Bounds on ground-state correlations in the Hubbard model on the checkerboard lattice at n = 1

Spin-½ electrons move on an infinite two-dimensional lattice with sites A and B in each cell. Each cell's bonds, with the far end's cell offset in brackets, are of two types:
  α (sides): A–B, A–B(1,0), B–A(0,1), A–B(1,−1)
  β (diagonals): A–A(1,0), B–B(0,1)
Each site has six bonds.

  H = −Σ_bonds t T_ij + Σ_sites U d_i,

with T_ij = Σ_σ (c†_iσ c_jσ + h.c.), n_i = n_i↑ + n_i↓ and d_i = n_i↑ n_i↓. Here t = 1 and U = 1. There is n = 1 electron per site, and e is the ground-state energy per site. What can be proved about ⟨d(A00)⟩ and ⟨T(A00,A10)⟩ and about other local means, in any ground state averaged over the translations and point symmetries of H? Sites are named by position, so B10 is site B of cell (1,0).

Bounds and proved ranges are rounded outwards (lower ends down, upper ends up), and a tiny safety margin can shift even round values. Percentages and ratios come from the printed numbers.

Averaging also over spin rotations changes none of the means bounded here. The state's expectation values (moments) have the given density, and obey four more kinds of constraint. Minimizing and maximizing a mean over all symmetric moments that do so is a semidefinite program, whose dual certifies the range.

Positivity: ⟨O†O⟩ ≥ 0 for every O on one bond, and for all linear combinations of the following. Operators are taken from windows: those of radius 0 and 1, counted in bonds, around the sites A01 B01 B10 A11 B11 hold 5 and 18 sites. The largest supplies c_i; b_i. That of radius 0 supplies S_i; {n_i, n_i²}; c_i c_i; c†_i c_j; c_i c_j; ñ_i c_j; S_i c_j; c†_i c_j c_j; S_i S_j; S_i c_l. Here a pair i, j is a bond; l is two bonds from i; ñ_i = n_i − 1; b_iσ = (2n_i,−σ − 1)c_iσ; S is the spin. Adjoints and all spin components are included. Positivity is also imposed for all O on the sites A01 B10 A11 B11. These involve 845 moments and give e ≥ −1.7884.

Energy: a ground state lies below every trial state. Uncorrelated sites, filled at random so as to minimize just the on-site terms, have energy 0. A Hartree–Fock state with no appreciable local spins and about equal densities on all sites gives e ≤ −1.7498. Separate strips holding 7/9 of the bonds, in matrix-product states of bond dimension 50, give e ≤ −1.4644. So the moments' energy is held below −1.7498.

Stationarity: ⟨[H, O]⟩ = 0 for every number-conserving O. A search among O of low degree gave nine independent equations with no new moments, raising the bound to −1.7882. Examples follow. We write P_ij = c†_i↑ c†_i↓ c_j↓ c_j↑ + h.c., X_ij = Σ_σ (c†_iσ c_jσ + h.c.) n_i,−σ, Y_ij = Σ_σ (c†_iσ c_jσ + h.c.)(n_i,−σ − n_j,−σ)², S_ij = ½ c†_i σ c_j + h.c. (σ being the Pauli matrices) and R_kij = c†_k↑ c†_k↓ (c_i↓ c_j↑ + c_j↓ c_i↑) + h.c.
O = Σ_σ n_i,−σ c†_iσ c_jσ − h.c., with i = B10, j = A10, gives after merging equivalent terms
  4⟨d(A10)⟩ − ⟨n(A10) n(B10)⟩ + 4⟨S(A10)·S(B10)⟩ + 2⟨P(A10,B10)⟩ + ⟨X(A10,B10)⟩ + 0.5⟨Y(A10,B10)⟩ + ⟨X(A10,A11)⟩ + ⟨X(A10,B11)⟩ + ⟨X(B10,B11)⟩ + ⟨X(A01,A10)⟩ − 0.5⟨n(B10) T(A10,A11)⟩ + 2⟨S(B10)·S(A10,A11)⟩ + ⟨R(B10,A10,A11)⟩ − 0.5⟨n(B10) T(A10,B11)⟩ + 2⟨S(B10)·S(A10,B11)⟩ + ⟨R(B10,A10,B11)⟩ − 0.5⟨n(A00) T(A10,B10)⟩ − 0.5⟨n(B10) T(A00,A10)⟩ + 2⟨S(A00)·S(A10,B10)⟩ + 2⟨S(B10)·S(A00,A10)⟩ + ⟨R(A00,A10,B10)⟩ + ⟨R(B10,A00,A10)⟩ − 0.5⟨n(B10) T(A01,A10)⟩ + 2⟨S(B10)·S(A01,A10)⟩ + ⟨R(B10,A01,A10)⟩ = 0.
Without stationarity, the moments found at the lowest and highest ⟨d(A00)⟩ make it −0.49 and 0.19.
O = Σ_σ n_i,−σ c†_iσ c_jσ − h.c., with i = A20, j = A10, gives after merging equivalent terms
  4⟨d(A10)⟩ − ⟨n(A10) n(A20)⟩ + 4⟨S(A10)·S(A20)⟩ + 2⟨P(A10,A20)⟩ + 0.5⟨Y(A10,A20)⟩ + 2⟨X(A10,B20)⟩ + 2⟨X(A20,B10)⟩ + ⟨X(A00,A20)⟩ − ⟨n(A10) T(A20,B20)⟩ + 4⟨S(A10)·S(A20,B20)⟩ + 2⟨R(A10,A20,B20)⟩ − 0.5⟨n(A20) T(A10,A30)⟩ + 2⟨S(A20)·S(A10,A30)⟩ + ⟨R(A20,A10,A30)⟩ − ⟨n(A20) T(A10,B30)⟩ + 4⟨S(A20)·S(A10,B30)⟩ + 2⟨R(A20,A10,B30)⟩ = 0.
Without stationarity, the moments found at the lowest and highest ⟨d(A00)⟩ make it −0.23 and 0.20.

Stability: the state is a ground state of H − μN for some chemical potential μ, so ⟨O†[H − μN, O]⟩ ≥ 0. This is imposed for linear combinations of one-site operators from the window of radius 0. Since μ is unknown, they have to conserve N. For Hermitian O it is the sum rule ⟨[O, [H, O]]⟩ ≥ 0:
  O = d(A00) gives 4⟨X(A00,B00)⟩ + 2⟨X(A00,A10)⟩ ≥ 0;
  O = n(A00) gives 4⟨T(A00,B00)⟩ + 2⟨T(A00,A10)⟩ ≥ 0.

The table has the proved ranges as constraints are added, and then as some are weakened again.
constraints | ⟨d(A00)⟩ | ⟨T(A00,A10)⟩ | seconds
single bonds and energy | 0.011 to 0.483 | −2.000 to 2.000 | <0.1
positivity and energy | 0.162 to 0.251 | 0.352 to 0.968 | 4
+ stationarity | 0.178 to 0.248 | 0.422 to 0.954 | 4
+ stability | 0.178 to 0.248 | 0.422 to 0.954 | 4
no energy ceiling | 0.000 to 0.501 | −0.735 to 1.316 | 4
no energy ceiling and no stability | 0.000 to 0.501 | −1.316 to 1.316 | 4
For ⟨d(A00)⟩, stationarity narrows the range by 21%. With no ceiling it is 7.2 times as wide. For ⟨T(A00,A10)⟩, stationarity narrows the range by 14%. With no ceiling it is 3.9 times as wide, and there stability cuts 22% of the range.

With all constraints, the proved ranges are these, beside uncertified values.
mean | bonds apart | proved range | best trial state
⟨d(A00)⟩ | 0 | 0.178 to 0.248 | 0.250
⟨T(A00,A10)⟩ | 1 | 0.422 to 0.954 | 0.548
⟨T(A00,B00)⟩ | 1 | 0.502 to 0.769 | 0.726
⟨T(B01,B10)⟩ | 2 | −0.421 to 0.072 | −0.002
⟨T(B00,A10)⟩ | 2 | −0.434 to 0.023 | −0.180
⟨S(A00)·S(B00)⟩ | 1 | −0.148 to 0.015 | −0.049
⟨S(A00)·S(A10)⟩ | 1 | −0.223 to 0.051 | −0.028
⟨S(B00)·S(B10)⟩ | 2 | −0.216 to 0.095 | −0.028
⟨S(B00)·S(A10)⟩ | 2 | −0.220 to 0.107 | −0.003
⟨n(A00) n(A10)⟩ | 1 | 0.771 to 1.101 | 0.962
⟨n(A00) n(B00)⟩ | 1 | 0.816 to 1.067 | 0.934
⟨n(B01) n(B10)⟩ | 2 | 0.678 to 1.317 | 1.000
⟨n(B00) n(B10)⟩ | 2 | 0.672 to 1.310 | 0.963
⟨n(B00) n(A10)⟩ | 2 | 0.665 to 1.324 | 0.996
⟨P(A00,B00)⟩ | 1 | −0.038 to 0.165 | 0.066
⟨P(A00,A10)⟩ | 1 | −0.086 to 0.198 | 0.038

The sign of the spin correlation is left open for ⟨S(A00)·S(B00)⟩, ⟨S(A00)·S(A10)⟩, ⟨S(B00)·S(B10)⟩ and ⟨S(B00)·S(A10)⟩. The best trial state, which need not be stationary or stable, lies outside the range for ⟨d(A00)⟩. The energy itself is known to 2.2% of the 1.7498 gained over the uncorrelated sites: −1.7882 ≤ e ≤ −1.7498.